Particular solutions in a convex pentagon

The vertices are A(0, 0), B(5, 0), C(2, 4), D(1, 4) and E(0, 3), anticlockwise. Enclose the lowest eigenvalues of the continuum −∇² with hard walls.

Bounds are rounded outwards (lower ones down, upper ones up), and the relative error ε is rounded up.

In polar coordinates about a corner, with θ = 0 on the next side and continuous across the polygon, write [ν] = J_ν(1.26r) sin νθ. If ν is a multiple of 180°/angle, this vanishes on both adjacent sides. The sum u of the terms below solves −∇²u = 1.26²u exactly, and is fitted to be small on the walls. Every fit starts from an accurate finite-element estimate of the level.

corner | angle | terms | r, θ at (1.5, 2) | value there
A | 90° | −3.11[2] + 0.23[4] | 2.500, 53.1° | −1.4675
B | 53.13° | −1.27[3.388] | 4.031, 23.4° | −0.4988
C | 126.87° | 1.85[1.419] − 1.44[2.838] − 3.68[4.256] − 2.54[5.675] | 2.062, 76.0° | 1.2624
D | 135° | 1.05[4/3] − 1.29[8/3] − 0.64[4] − 2.44[16/3] | 2.062, 59.0° | 0.4537
E | 135° | 1.68[4/3] + 2.27[8/3] − 1.53[4] − 5.7[16/3] | 1.803, 56.3° | 1.2479

side | u at its midpoint, corner by corner | proved bound on its size along the side
AB | −0.8334 + 0.0258 + 0.7992 = −0.0084 | 0.0100
BC | 0.0279 + 0.4478 − 0.4809 = −0.0052 | 0.0072
CD | 0.0752 − 0.0143 − 0.0608 = 0.0001 | 0.0027
DE | −0.2449 + 0.0906 + 0.1525 = −0.0018 | 0.0035
EA | −0.0842 + 0.6065 − 0.5278 = −0.0055 | 0.0084

On the disc of radius 1.5 about (1.5, 2), the angular mean of u is 0.998 J₀(1.26r), whose square integrates to 0.998²π×1.5²(J₀² + J₁²), with J₀ = 0.288 and J₁ = 0.581 at the rim. So ‖u‖ ≥ 1.72. Then ε = (wall maximum)√area/‖u‖ ≤ 0.0100√13.5/1.72 ≤ 0.022, and Moler–Payne puts a level between 1.26²/(1 ± ε), in [1.553, 1.624]. It is λ₁, since finite elements prove λ₂ ≥ 3.38. Longer sums, with the wavenumber refitted, give:

terms | relative error ε | lower | upper | time
16 | 0.0086 | 1.565 | 1.593 | 0.1 s
24 | 0.00020 | 1.57867 | 1.57931 | 0.2 s
32 | 1.4×10⁻⁵ | 1.578962 | 1.579007 | 0.2 s
40 | 2.0×10⁻⁶ | 1.5789812 | 1.5789876 | 0.3 s
48 | 1.6×10⁻⁷ | 1.57898415 | 1.57898466 | 0.4 s

With one corner left out and all 32 terms placed at the others, ε is 0.015 without E (ν = 4/3), 0.0099 without C (ν = 1.419), 0.0090 without D (ν = 4/3), 0.0014 without A (ν = 2) and 0.00058 without B (ν = 3.388).

Higher levels are enclosed in the same way, and numbered by finite-element bounds on their neighbours.

level | the one before ≤ | the next ≥ | ε, 48 terms | enclosure
2 | 1.58 | 4.14 | 4.1×10⁻⁷ | 3.4117305 to 3.4117334
3 | 3.42 | 5.87 | 3.8×10⁻⁷ | 4.1876439 to 4.1876472
4 | 4.19 | 6.95 | 2.4×10⁻⁶ | 5.951287 to 5.951317